24 spin-polarized electrons on Haldane's sphere at 2l = 41 with gate-screened repulsion

N = 24 spin-polarized electrons share the 42 orbitals of one Landau level on a sphere, a finite shell with l = 41/2. That is the value 2l = (5/3) N + 1 of Jain's ν = 3/5 state. With n_m the number of pairs of angular momentum 2l − m (m odd), and Haldane's pseudopotentials V_m as coefficients,
H = 0.2459 n₁ + 0.104 n₃ + 0.0632 n₅ + 0.0444 n₇ + 0.0339 n₉ + 0.0273 n₁₁ + 0.0229 n₁₃ + 0.0197 n₁₅ + 0.0174 n₁₇ + 0.0156 n₁₉ + 0.0143 n₂₁ + 0.0132 n₂₃ + 0.0123 n₂₅ + 0.0116 n₂₇ + 0.0111 n₂₉ + 0.0107 n₃₁ + 0.0103 n₃₃ + 0.0101 n₃₅ + 0.0099 n₃₇ + 0.0098 n₃₉ + 0.0097 n₄₁.
These are the rounded values for 1/r − 1/√(r² + 16) (in units of e²/εℓ) in the n = 0 Landau level, with r the chord in magnetic lengths ℓ and radius √(41/2). There is no neutralizing background. Bound the ground-state energy E.

Bounds are rounded outwards (lower ones down, upper ones up), and the certificate's constant down. Gaps come from the printed numbers.

The 21 numbers n_m ≥ 0 sum to 276. Spread evenly over the pair states they give 14.794, the mean energy of all 3.5×10¹¹ states. The occupations 100011111111000000001111111111000000111110 of the L_z orbitals give E ≤ 13.595. An unrestricted determinant (0.6 s) gives E ≤ 13.401. Gaps to the best upper bound are given as shares of the 1.393 gained below that mean.

Minimizing ⟨H⟩ over mean n_m, under conditions that every state obeys, bounds E from below. The rank-k density multipole has the square G_k = 24 + 2 Σ R_k(m) n_m ≥ 0, where the 6j symbol in R_k(m) = 42(−1)^m{41/2 41/2 41−m; 41/2 41/2 k} makes it a polynomial in x = (41 − m)(42 − m)/881.5 − 1: R₁ = x, R₂ = (5289 x² + 6 x − 1763)/3520. The 18 holes form h_m = n_m − (1/7) w_m ≥ 0 pairs in a channel of w_m states, so n₁ ≥ 81/7, n₃ ≥ 11, n₅ ≥ 73/7 and so on.
With G₁ alone, the minimum 6.641 has n₁₁ ≈ 72.92 and n₁₃ ≈ 203.08, where R₁ ≈ 0.055, −0.079 and G₁ = 0. Dually, with rounded multipliers, every V_m ≥ 0.0254 + 0.0329 R₁, and Σ R_k n_m ≥ −12, so E ≥ 276·0.0254 − 12·0.0329 ≥ 6.615.
With G₁ and G₂ alone, the minimum 8.725 has n₇ ≈ 96.32, n₉ ≈ 111.83 and n₄₁ ≈ 67.85, where R₂ ≈ −0.316, −0.442, 1.000 and G₁ = G₂ = 0. Dually, again with rounded multipliers, every V_m ≥ 0.0348 + 0.0492 R₁ + 0.0241 R₂, so E ≥ 276·0.0348 − 12·0.0733 ≥ 8.725.
With G₁, …, G₃ alone, the minimum 10.438 has n₅ ≈ 128.00, n₇ ≈ 12.03, n₂₁ ≈ 17.99 and n₂₃ ≈ 117.98, where R₃ ≈ −0.434, −0.421, 0.428, 0.347 and G₁ = G₂ = G₃ = 0.
With G₁, …, G₄ alone, the minimum 11.453 has n₃ ≈ 45.83, n₅ ≈ 64.84, n₁₇ ≈ 101.49, n₁₉ ≈ 34.65 and n₄₁ ≈ 29.19, where R₄ ≈ −0.427, −0.316, 0.043, −0.158, 1.000 and G₁ = G₂ = G₃ = G₄ = 0.
Each row gives the bound, and the multipole that its minimum violates most, both from unrounded n_m.
conditions | E ≥ | gap | worst multipole | time
G_k, k ≤ 1 | 6.641 | 485% | G₂ = −248 | <1 ms
G_k, k ≤ 2 | 8.725 | 336% | G₃ = −256 | <1 ms
G_k, k ≤ 3 | 10.438 | 213% | G₄ = −167 | 1 ms
G_k, k ≤ 4 | 11.453 | 140% | G₅ = −147 | 2 ms
G_k, k ≤ 5 | 11.873 | 110% | G₆ = −104 | 3 ms
G_k, k ≤ 6 | 12.212 | 85% | G₁₅ = −109 | 3 ms
G_k, k ≤ 8 | 12.344 | 76% | G₁₁ = −25 | 7 ms
G_k, k ≤ 10 | 12.344 | 76% | G₁₁ = −25 | 9 ms
G_k, k ≤ 12 | 12.349 | 76% | G₁₃ = −26 | 10 ms
G_k, k ≤ 16 | 12.423 | 70% | G₁₇ = −39 | 20 ms
G_k, k ≤ 20 | 12.485 | 66% | G₃₁ = −23 | 30 ms
G_k, k ≤ 28 | 12.486 | 66% | G₃₁ = −9.1 | 0.1 s
G_k, k ≤ 41 | 12.490 | 65% | all ≥ 0 | 0.2 s
all G_k, holes | 12.647 | 54% | all ≥ 0 | 0.2 s
Onsager's choice, subtracting the potential's own multipole expansion, gives 9.735 (gap 263%).

A rounded certificate for the full linear program subtracts
0.04435 G₁ + 0.03776 G₂ + 0.02455 G₃ + 0.01264 G₄ + 0.00478 G₅ + 0.00102 G₆ + 0.00005 G₉ + 0.00005 G₁₆ + 0.00013 G₁₇ + 0.00005 G₁₈ + 0.00002 G₂₉ + 0.00001 G₃₁ + 0.05625 h₁ + 0.00063 h₇ + 0.00053 h₉ + 0.00005 h₁₉ + 0.00009 h₂₁ + 0.00001 h₃₁ + 0.00002 h₃₉ + 0.00014 h₄₁
from H, leaving the constant −2.346903 and pair energies ≥ 0.054300. So E ≥ 276·0.054300 − 2.346903 ≥ 12.639. The best trial state's excess of 0.762 over that sits, by unrounded values, in h₁ (48%), G₃ (14%), G₂ (12%), G₄ (11%), G₅ (6%) and G₁ (5%), with the other 4% in smaller terms. The unrounded certificate, which isn't printed, proves the stronger 12.647.

For cubic O, O†O + OO† has no three-body part, so it constrains the n_m too. Its positivity for O = a†a†a† (T1: 57 blocks up to 7×7, 0.2 s) gives 12.686 (gap 51%). Adding O = a†a†a (T2: 61 blocks up to 21×21, 0.7 s) gives 12.934 (gap 34%). In all, 12.934 ≤ E ≤ 13.401, with the lower bound from the run with T2, whose own certificate isn't printed.

The mean n_m for m ≤ 19 at each optimum, and the structure factor from all the unrounded n_m (uncertified):
m | x | spread evenly | linear program | + T1, T2 | best trial
1 | 0.86 | 25.97 | 11.57 | 14.05 | 18.04
3 | 0.68 | 24.68 | 36.05 | 35.27 | 28.76
5 | 0.51 | 23.40 | 36.04 | 24.90 | 26.58
7 | 0.35 | 22.12 | 9.86 | 17.90 | 20.11
9 | 0.20 | 20.84 | 9.29 | 18.62 | 18.39
11 | 0.06 | 19.55 | 21.94 | 21.08 | 19.68
13 | −0.08 | 18.27 | 28.73 | 21.06 | 20.52
15 | −0.20 | 16.99 | 27.11 | 18.99 | 19.33
17 | −0.32 | 15.71 | 14.18 | 15.94 | 16.65
19 | −0.43 | 14.43 | 6.43 | 13.52 | 13.84
G_k/24 for k = 1, …, 12, linear program: 0, 0, 0, 0, 0, 0, 2.25, 2.36, 0, 0.40, 0.94, 0.34.
+ T1, T2: 0.00, 0.02, 0.06, 0.13, 0.23, 0.41, 1.35, 1.33, 0.98, 0.76, 0.59, 0.45.
Best trial: 0.04, 0.10, 0.18, 0.28, 0.37, 0.47, 1.21, 0.86, 0.62, 0.61, 0.56, 0.53.

Adding ⟨H⟩ ≤ 13.401 and extremizing each quantity proves that every ground state has 13.88 ≤ ⟨n₁⟩ ≤ 20.33, 17.55 ≤ ⟨n₃⟩ ≤ 37.65, 2.40 ≤ ⟨G₇⟩ ≤ 50.10 and G₁ ≤ 8.58. As L(L + 1) = 440.75 G₁, its angular momentum is L ≤ 60, out of a possible 216.